Weighted cluster bounds for the Hubbard model of poly(2,5-pyrazinylene ketone)

An infinite chain of C5H2N2O units is modelled by one π orbital on each of the sites A, C, D, F, G (carbon); B, E (imine nitrogen); L (carbonyl oxygen). Each cell's bonds, with the far end's cell offset in brackets, are of five types:
  α: G–L, with t = 2.6
  β: A–B, D–E, with t = 2.4
  γ: A–F, C–D, with t = 2.4
  δ: B–C, E–F, with t = 2.4
  ζ: D–G, G–A(1), with t = 2.2
Coordination numbers are 3 for A, D and G, 2 for B, C, E and F, and 1 for L.

  H = −Σ_bonds t T_ij + Σ_sites [(U/2) q_i² + ε q_i],

with T_ij = Σ_σ (c†_iσ c_jσ + h.c.) and q_i = n_i − 1. Here U = 6; ε = 0 on A, C, D, F and G; ε = −1.2 on B and E; ε = −2.4 on L. Energies are in eV. There is n = 1 electron per site, and e is the ground-state energy per site. How well do clusters of 2 to 7 sites, and stars, bound e from below?

Bounds are rounded outwards (lower ones down, upper ones up), and levels are rounded down unless marked “about”. Unless stated otherwise, gaps and percentages come from the printed numbers.

Single bonds. Sharing each site's terms equally among its bonds writes H − μ Σ q_i, with μ = −3, as a sum of two-site operators h.
  α, 1 per cell (1 = G, 2 = L): h = −2.6 T_12 + q_1² + 3 q_2² + q_1 + 0.6 q_2. With N = 0 to 4 electrons the lowest levels are 2.4, 1.2 − 0.2√205 ≥ −1.6636, −3.5782, 2.8 − 0.2√185 ≥ 0.0797 and 5.6.
  β, 2 per cell (1 = A, 2 = B): h = −2.4 T_12 + q_1² + 1.5 q_2² + q_1 + 0.9 q_2. The levels are 0.6, 0.3 − 0.3√65 ≥ −2.1187, −3.7107, 2.2 − 0.2√145 ≥ −0.2084 and 4.4.
  γ, 2 per cell (1 = A, 2 = F): h = −2.4 T_12 + q_1² + 1.5 q_2² + q_1 + 1.5 q_2. The levels are 0, −2.4, −3.7252, 2.5 − 0.1√601 ≥ 0.0484 and 5.
  δ, 2 per cell (1 = B, 2 = C): h = −2.4 T_12 + 1.5(q_1² + q_2²) + 0.9 q_1 + 1.5 q_2. The levels are 0.6, 0.3 − 0.3√65 ≥ −2.1187, −3.5483, 2.7 − 0.3√65 ≥ 0.2813 and 5.4.
  ζ, 2 per cell (1 = D, 2 = G): h = −2.2 T_12 + (q_1² + q_2²) + (q_1 + q_2). The levels are 0, −2.2, 1 − 0.2√509 ≥ −3.5123, −0.2 and 4.
A cell has ⟨Σ q_i⟩ = 0, so e ≥ [−3.5782 + 2 × (−3.7107) + 2 × (−3.7252) + 2 × (−3.5483) + 2 × (−3.5123)]/8 = −4.0714.

Stars. Give each site its own terms, with μ = −0.5, and half of each of its bonds. Its neighbours then enter through a single orbital 2, with hopping ½√(Σt²).
  A and D: Σt² = 2 × 2.4² + 2.2², so h = −√4.09 T_12 + 3 q_1² + 0.5 q_1, with lowest level −2.8280 at N = 2.
  B and E: Σt² = 2 × 2.4², so h = −√2.88 T_12 + 3 q_1² − 0.7 q_1, with lowest level −2.2390 at N = 2.
  C and F: Σt² = 2 × 2.4², so h = −√2.88 T_12 + 3 q_1² + 0.5 q_1, with lowest level −2.2252 at N = 2.
  G: Σt² = 2.6² + 2 × 2.2², so h = −√4.11 T_12 + 3 q_1² + 0.5 q_1, with lowest level −2.8373 at N = 2.
  L: Σt² = 2.6², so h = −1.3 T_12 + 3 q_1² − 1.9 q_1, with lowest level −1.7128 at N = 2.
So e ≥ [2 × (−2.8280) + 2 × (−2.2390) + 2 × (−2.2252) − 2.8373 − 1.7128]/8 ≥ −2.3919.

Upper bounds come from trial states. Uncorrelated sites, filled at random so as to minimize just the on-site terms, have energy 0. A Hartree–Fock state with no appreciable local spins and about equal densities on equivalent sites gives e ≤ −1.8035. Matrix-product states of bond dimension 16, 40 and 100 give e ≤ −2.0124, −2.0492 and −2.0514. A gap is the distance from a lower bound to −2.0514, relative to the energy 2.0514 gained over the uncorrelated sites.

Anderson's clusters. Averaging a ground state over the lattice's symmetries keeps its energy and gives equivalent terms equal means. The equivalent sites are A ~ D, B ~ E and C ~ F. So if a cluster operator h has the same total coefficient, for each type of term, as one cell of H − μ Σ q_i, then 8e = ⟨h⟩, which is at least the lowest level λ of h over all sectors of particle number and Sᶻ. Each bound has its own best μ, and a cluster's means refer to a mixture of the lowest states of h with the right density. Several clusters (I, II, …) may share h, and then their λ add. In equal sharing, each of them counts once for every symmetric copy that it has per cell. The table gives the lower bound on e when each total is shared equally, and when the shares are optimized. Sites are named by position, so B1 is site B of cell 1.
row | sites | shape | bonds | largest sector | equal weights | optimized | gap | seconds
(a) | A0 B0 F0; D0 G0 L0; A0 B0 C0 | path; path; path | 1β 1γ; 1α 1ζ; 1β 1δ | 9 | −2.9715 | −2.8165 | 37% | 0.3
(b) | A0 B0 C0; D0 G0 L0; A0 E0 F0 | path; path; path | 1β 1δ; 1α 1ζ; 1γ 1δ | 9 | −2.9994 | −2.8129 | 37% | 0.3
(c) | C0 D0 E0 G0; A0 B0 C0 D0; D0 G0 L0 A1 | star; path; star | 1β 1γ 1ζ; 1β 1γ 1δ; 1α 2ζ | 36 | −2.4751 | −2.2701 | 11% | 0.8
(d) | C0 D0 E0 G0 L0; A0 B0 C0 E0 F0; C0 D0 G0 L0 A1 | tree; path; tree | 1α 1β 1γ 1ζ; 1β 1γ 2δ; 1α 1γ 2ζ | 100 | −2.5128 | −2.2331 | 8.9% | 3
(e) | B0 C0 D0 E0 G0; C0 D0 G0 L0 A1; C0 D0 E0 F0 G0 | tree; tree; tree | 1β 1γ 1δ 1ζ; 1α 1γ 2ζ; 1β 1γ 1δ 1ζ | 100 | −2.6060 | −2.2551 | 9.9% | 2
(f) | B0 C0 D0 E0 G0 L0; D0 E0 F0 G0 L0 A1 | tree; tree | 1α 1β 1γ 1δ 1ζ; 1α 1β 1δ 2ζ | 400 | −2.4145 | −2.2422 | 9.3% | 2
(g) | B0 C0 D0 E0 F0 G0 L0; B0 C0 D0 E0 G0 L0 A1 | tree; tree | 1α 1β 1γ 2δ 1ζ; 1α 1β 1γ 1δ 2ζ | 1225 | −2.3255 | −2.1442 | 4.5% | 8
(h) | B0 C0 D0 E0 G0 L0 A1; A0 B0 C0 D0 E0 F0 G0 | tree; 6-ring, one dangling site | 1α 1β 1γ 1δ 2ζ; 2β 2γ 2δ 1ζ | 1225 | −2.2934 | −2.1123 | 3.0% | 9
With equal weights (d) and (e) each lose to some smaller cluster. Optimized, (c) with 4 sites beats every equal-weight row.

Number the sites as listed, from 1. Row (a) has bonds β 12, γ 13 in I, α 23, ζ 12 in II and β 12, δ 23 in III. Its optimized weights, at μ = −0.6, round to
  h on I = −2.29 T_12 − 4.8 T_13 + 4.1 q_1² − 0.15 q_2² + 3.5 q_3² − 0.16 q_2 + 0.97 q_1 + 1.08 q_3.
  h on II = −2.6 T_23 − 4.4 T_12 + 2.04 q_1² + 3 q_2² + 3 q_3² − 1.8 q_3 + 0.22 q_1 + 0.6 q_2.
  h on III = −2.51 T_12 − 4.8 T_23 − 0.14 q_1² + 6.15 q_2² + 2.5 q_3² − 1.04 q_2 + 0.01 q_1 + 0.12 q_3.
With 0, 1, 2, … electrons the lowest levels are about 5.56, −2.39, −7.547, −7.550, −7.547, −0.57, 9.34 on I; 9.02, 1.18, −5.18, −7.631, −6.88, −0.92, 7.06 on II; 9.42, −1.16, −7.357, −7.351, −7.345, −1.65, 7.60 on III. The proved minima give e ≥ [−7.5501 − 7.6310 − 7.3568]/8 ≥ −2.8173. A separate certificate, not shown, has less rounded coefficients, and its own minima over all particle numbers give −2.8165.

Row (b) has bonds β 12, δ 23 in I, α 23, ζ 12 in II and γ 13, δ 23 in III. In its certificate, at μ = −0.61, h is the sum over rows of the coefficient times the average of the operators.
operators | equal share | mean at equal shares (uncertified) | optimized coefficient, rounded
T_ij on δ bonds, total −4.8:
  I: T_23 | 1/2 | 0.65 | −2.43
  III: T_23 | 1/2 | 0.65 | −2.37
q_i² on A and D, total 6:
  I: q_1² | 1/3 | 0.37 | 1.79
  II: q_1² | 1/3 | 0.36 | 2.36
  III: q_1² | 1/3 | 0.37 | 1.85
q_i² on B and E, total 6:
  I: q_2² | 1/2 | 0.39 | 6.1
  III: q_2² | 1/2 | 0.09 | −0.1
q_i² on C and F, total 6:
  I: q_3² | 1/2 | 0.09 | −0.09
  III: q_3² | 1/2 | 0.39 | 6.09
q_i on B and E, total −1.18:
  I: q_2 | 1/2 | 0.04 | −1.02
  III: q_2 | 1/2 | 0.02 | −0.16
q_i on A and D, total 1.22:
  I: q_1 | 1/3 | −0.02 | −0.05
  II: q_1 | 1/3 | −0.002 | 0.41
  III: q_1 | 1/3 | 0.02 | 0.86
q_i on C and F, total 1.22:
  I: q_3 | 1/2 | −0.02 | 0.02
  III: q_3 | 1/2 | −0.04 | 1.2
The terms that leave no choice add −4.8 T_12 on I; −2.6 T_23 − 4.4 T_12 + 3 q_2² + 3 q_3² − 1.79 q_3 + 0.61 q_2 on II; −4.8 T_13 on III.
The levels are about 8.85, −1.53, −7.510, −7.517, −7.517, −2.19, 6.75 on I; 9.13, 1.27, −5.10, −7.523, −6.70, −0.58, 7.59 on II; 5.94, −2.64, −7.466, −7.463, −7.466, −0.95, 9.74 on III. The proved minima give e ≥ [−7.5175 − 7.5227 − 7.4664]/8 ≥ −2.8134. A separate certificate with less rounded coefficients gives −2.8129. Equal weights let ⟨q_3²⟩ in III exceed ⟨q_3²⟩ in I by 0.30, and the optimum brings both to about 0.34.

Reweighting (b) gains 0.1865, or 20% of its gap at equal weights. By the unrounded bounds of separate runs, reweighting only q_i² gives 82% of that gain, only q_i gives 1% and only T_ij gives under 1%. Reweighting all but q_i² gives 1%, all but q_i gives 82% and all but T_ij gives over 99%.

The gap 0.7615 of (b) splits among the terms of H by the difference of their uncertified means:
term | coefficient per site | mean in the bound | in the best trial state | part of the gap
T_ij on α bonds | −0.325 | 0.8103 | 1.5625 | −0.244
T_ij on β bonds | −0.6 | 1.6887 | 1.1535 | 0.321
T_ij on γ bonds | −0.6 | 1.6830 | 1.1496 | 0.320
T_ij on δ bonds | −0.6 | 0.8414 | 1.2510 | −0.246
T_ij on ζ bonds | −0.55 | 1.7343 | 0.6350 | 0.605
q_i² on G | 0.375 | 0.3810 | 0.3469 | −0.013
q_i² on L | 0.375 | 0.1337 | 0.3137 | 0.068
q_i on L | −0.3 | 0.0656 | 0.1767 | −0.033
Four smaller terms, not listed, make up −0.016.

Result: −2.1123 ≤ e ≤ −2.0514 eV, a gap of 3.0%. The lower bound comes from row (h), by a separate certificate that is not shown. The best mean-field energy found, −1.8035, is too high by 0.2479 to 0.3088.